Building a superpotential for the attractive Hellmann potential in two dimensions, one function at a time

In the continuum in two dimensions, H = −½∇² + V(r) in atomic units, with V(r) = −(1 + e^(−2r))/r. Bound the lowest level E with m = 0 and with |m| = 2 by factorizing H. Errors are relative to the binding energy.

Bounds are rounded outwards (lower ones down, upper ones up). Errors come from the printed numbers, unless stated otherwise.

For m = 0 and any φ(r), let A = d/dr − 1/(2r) + φ. On reduced radial functions H = ½A†A + L, where L = V + ½(φ′ + φ/r − φ²), so E ≥ inf L (Barta), as A†A ≥ 0. If the solution of Au = 0 has a finite norm and energy, it gives the upper bound ⟨L⟩. Maximizing inf L is a convex problem. Of 27 candidate terms, each step adds the one that does best and can be rounded and proved in interval arithmetic, with near ties going to the shorter formula. A few of the others, picked by rank, are compared with it, using unrounded and uncertified optima. The tables give each step's bounds, L at a few radii, and the time to round and prove the lower bound. Errors are measured from the middle of the node count's interval.

1. Alone, a constant leaves an error of 25%. Using 1/(1 + r) instead would make it about the same, and using e^(−r) instead would make it 1.1 times as large. With φ = 4, L = 1/r − 8 − e^(−2r)/r ≥ −8, tightest at r = ∞. Here u = √r exp(−4r).
2. Adding e^(−r) removes 99% of the error. That gain would be 99.7% as large with 1/(1 + r), under 1% with r/(1 + r²) and under 1% with 1/r. With φ = 3.582 + 0.42e^(−r), L = 0.791/r − 6.415362 + 0.21e^(−r)/r − 1.71444e^(−r) − e^(−2r)/r − 0.0882e^(−2r) ≥ −6.417, tightest at r ≈ 0.14. Here u = √r exp(0.42e^(−r) − 3.582r).
3. Adding r/√(1 + r²) removes 78% of the error. That gain would be 98% as large with 1/(1 + r), 67% with r e^(−r) and under 1% with 1/√r. With φ = 3.35 + 0.6518e^(−r) + 0.2297r/√(1 + r²), L = 0.675/r − 5.61125 + 0.2297/√(1 + r²) − 0.769495r/√(1 + r²) − 0.026381045r²/(1 + r²) − 0.11485r²/(1 + r²)^(3/2) + 0.3259e^(−r)/r − 2.50943e^(−r) − 0.14971846r e^(−r)/√(1 + r²) − e^(−2r)/r − 0.21242162e^(−2r) ≥ −6.4072, tightest at r ≈ 0.10, 0.48 and ∞.
4. Adding r e^(−25r²) removes 68% of the error. That gain would be 98% as large with r/(0.04 + r²). With φ = 3.33 + 0.6703e^(−r) + 0.2489r/√(1 + r²) + 0.009r e^(−25r²), φ′ = −0.6703e^(−r) + 0.2489/(1 + r²)^(3/2) + 0.009(1 − 50r²)e^(−25r²) and L ≥ −6.40533, tightest at r ≈ 0.046, 0.19 and 0.52.

A validated node count gives −6.40445281 < E < −6.40445280.
step | lower | error | upper | error | L(0.01) | L(0.087) | L(0.21) | L(0.43) | L(1) | time
1 | −8 | 25% | −6.3999 | 0.071% | −6.02 | −6.16 | −6.37 | −6.66 | −7.14 | 5 ms
2 | −6.417 | 0.20% | −6.404424 | 0.00045% | −6.328 | −6.415 | −6.415 | −6.395 | −6.325 | 40 ms
3 | −6.4072 | 0.043% | −6.4044509 | 0.000030% | −6.3376 | −6.4070 | −6.4056 | −6.4069 | −6.3780 | 90 ms
4 | −6.40533 | 0.014% | −6.4044511 | 0.000027% | −6.39718 | −6.40498 | −6.40527 | −6.40487 | −6.3793 | 0.1 s

Refitting without one term multiplies the final unrounded error by 35 (a constant), 34 (e^(−r)), 13 (r/√(1 + r²)) and 3.1 (r e^(−25r²)).

For |m| = 2, L = V + ½(φ′ + 5φ/r − φ²).

1. Alone, 1/√r leaves an error of 23%. Using 1/(5 + r) instead would make it about the same, and using e^(−0.1r) instead would make it 1.2 times as large. With φ = 1/√r, L = 2.25/r^(3/2) − 1.5/r − e^(−2r)/r ≥ −0.0988, tightest at r ≈ 5.1. Here u = r^(5/2) exp(−2√r).
2. Adding r/√(25 + r²) removes 96% of the error. That gain would be 97% as large with 1/(2 + r). With φ = 0.47/√r + 0.275r/√(25 + r²), L = 1.0575/r^(3/2) − 1.11045/r + 0.825/√(25 + r²) − 0.12925√r/√(25 + r²) − 0.0378125r²/(25 + r²) − 0.1375r²/(25 + r²)^(3/2) − e^(−2r)/r ≥ −0.08106, tightest at r ≈ 7.6. Here u = r^(5/2) exp(−0.94√r − 0.275√(25 + r²)).
3. Adding r e^(−0.01r²) removes 72% of the error. That gain would be 80% as large with r/√(400 + r²). With φ = 0.47/√r + 0.304r/√(25 + r²) − 0.0052r e^(−0.01r²), φ′ = −0.235/r^(3/2) + 7.6/(25 + r²)^(3/2) + 0.000104(r² − 50)e^(−0.01r²) and L ≥ −0.08053, tightest at r ≈ 6.9.

A validated node count gives −0.08032279 < E < −0.08032278.
step | lower | error | upper | error | L(2) | L(4.4) | L(7) | L(11) | L(20) | time
1 | −0.0988 | 23% | −0.0735 | 8.5% | 0.0363 | −0.0972 | −0.0928 | −0.0747 | −0.0498 | 10 ms
2 | −0.08106 | 0.92% | −0.080300 | 0.028% | −0.07998 | −0.08018 | −0.08101 | −0.07993 | −0.07358 | 40 ms
3 | −0.08053 | 0.26% | −0.0803217 | 0.0014% | −0.07932 | −0.08022 | −0.08053 | −0.08021 | −0.08003 | 90 ms

At step 3 the dual optimum (uncertified), the lowest-energy distribution that these terms can't rule out, puts probabilities 0.118, 0.789 and 0.093 at r ≈ 2.67, 7.04 and 16.3. Its ⟨r⟩ ≈ 7.39 and ⟨V⟩ ≈ −0.162 compare with the true 7.45 and −0.162.

These factorizations alone put the excitation energy between 6.3239 and 6.3251.